Planar squeezing of a spin 15: bounds from sums of squares

How closely can a spin have both S_x = 15 and S_y = 0? The mean of (S_x − 15)² + 2 S_y² is that of H + 225. On the 31 states of S = 15, with [S_x, S_y] = iS_z,
H = S_x² + 2 S_y² − 30 S_x.
Bound the lowest eigenvalue E.

Bounds are rounded outwards (lower ones down, upper ones up). Gaps and percentages come from the printed numbers, unless stated otherwise.

A coherent state along the unit vector n has ⟨S_x²⟩ = 217.5 n_x² + 7.5, so ⟨H⟩ = 217.5 n_x² + 435 n_y² − 450 n_x + 22.5. At n = (1, 0, 0), E ≤ −210.00. At the unrounded minimum the curvatures of ⟨H⟩/S are 1.000 and 59.00, so harmonic fluctuations would lower its −210.000 by (√59.00 − √1.000)²/4, to −221.159 (uncertified). With m the projection on the unrounded best n, the states m = 14 and 13 lie 30.0 and 60.0 above m = 15, and |⟨15|H|13⟩| ≈ 20.9. Mixing m ≥ 13 gives E ≤ −216.537, m ≥ 11 gives E ≤ −218.545, m ≥ 7 gives E ≤ −219.379 and m ≥ −1 gives E ≤ −219.422.

Berezin–Lieb. H is an integral over coherent-state projectors, which resolve the identity, of a function found by S_x → 16 n_x and S_x² → 16·16.5 n_x² − 8. So E is at least that function's minimum on the sphere. The function is 264 n_x² + 528 n_y² − 480 n_x − 24. Completing squares, E ≥ −24 − 240²/264 ≥ −242.19.

Real squares. No multiple of the Casimir S_x² + S_y² + S_z² = 240 is needed. Completing each square, E ≥ 0 − 15² ≥ −225.00. Equality would need the sharp values S_x = 15 and S_y = 0, against ΔS_y ΔS_z ≥ |⟨S_x⟩|/2 = 7.5.

Complex squares are positive too, and bring in the commutators:
A = 1.06 S_x − 14.825, A†A = 1.1236 S_x² − 31.429 S_x + 219.780625,
B = 0.06 S_z − 0.35 iS_y, B†B = 0.1225 S_y² + 0.0036 S_z² − 0.021 S_x.
With 0.06 times the Casimir,
H + 14.4 = 1.06 S_x² + 2.06 S_y² + 0.06 S_z² − 30 S_x = A†A/1.06 + B†B/0.06 + r S_y² − 14.825²/1.06,
where r = 2.06 − 0.35²/0.06 ≈ 0.018 > 0. So E ≥ −14.4 − 14.825²/1.06 ≥ −221.75.

Diagonalization gives E ≤ −219.42238, which is about 9.42 below the best coherent state's −210.000. Gaps are shares of that 9.42. The ground state's unrounded moments give ⟨A†A/1.06⟩ ≈ 1.7, ⟨B†B/0.06⟩ ≈ 0.59 and ⟨r S_y²⟩ ≈ 0.036. The harmonic estimate is too low by 18%. The best sums of squares of polynomials of degree d in the spin give these bounds, beside the (uncertified) moments of their dual solutions. Each row has its own certificate, which isn't printed, so d = 1 can beat the rounded squares above.
d | operators | E ≥ | gap | ⟨S_x²⟩ | ⟨S_y²⟩ | ⟨S_z²⟩ | ⟨S_x⟩ | time
1 | 4 | −221.71506 | 24% | 196.75 | 1.17 | 42.08 | 14.03 | 30 ms
2 | 9 | −219.42729 | 0.052% | 210.44 | 1.96 | 27.60 | 14.46 | 70 ms
3 | 16 | −219.42239 | 0.00011% | 210.52 | 1.96 | 27.52 | 14.46 | 0.2 s
exact | – | −219.42239 | – | 210.52 | 1.96 | 27.52 | 14.46 | –

For other spins, with the linear terms multiplied by S/15, the energy, that scale and each method's gap are below. The row S = 15 uses the figures above, and the others unrounded ones.
S | E ≤ | scale | Berezin–Lieb | real squares | d = 1 | d = 2
7/2 | −10.31 | 1.56 | 478% | 124% | 63% | 0.018%
15/2 | −52.86 | 4.11 | 316% | 82% | 37% | 0.039%
15 | −219.42 | 9.42 | 242% | 59% | 24% | 0.052%
30 | −890.87 | 20.9 | 198% | 44% | 17% | 0.057%
60 | −3585.16 | 45.2 | 171% | 33% | 12% | 0.055%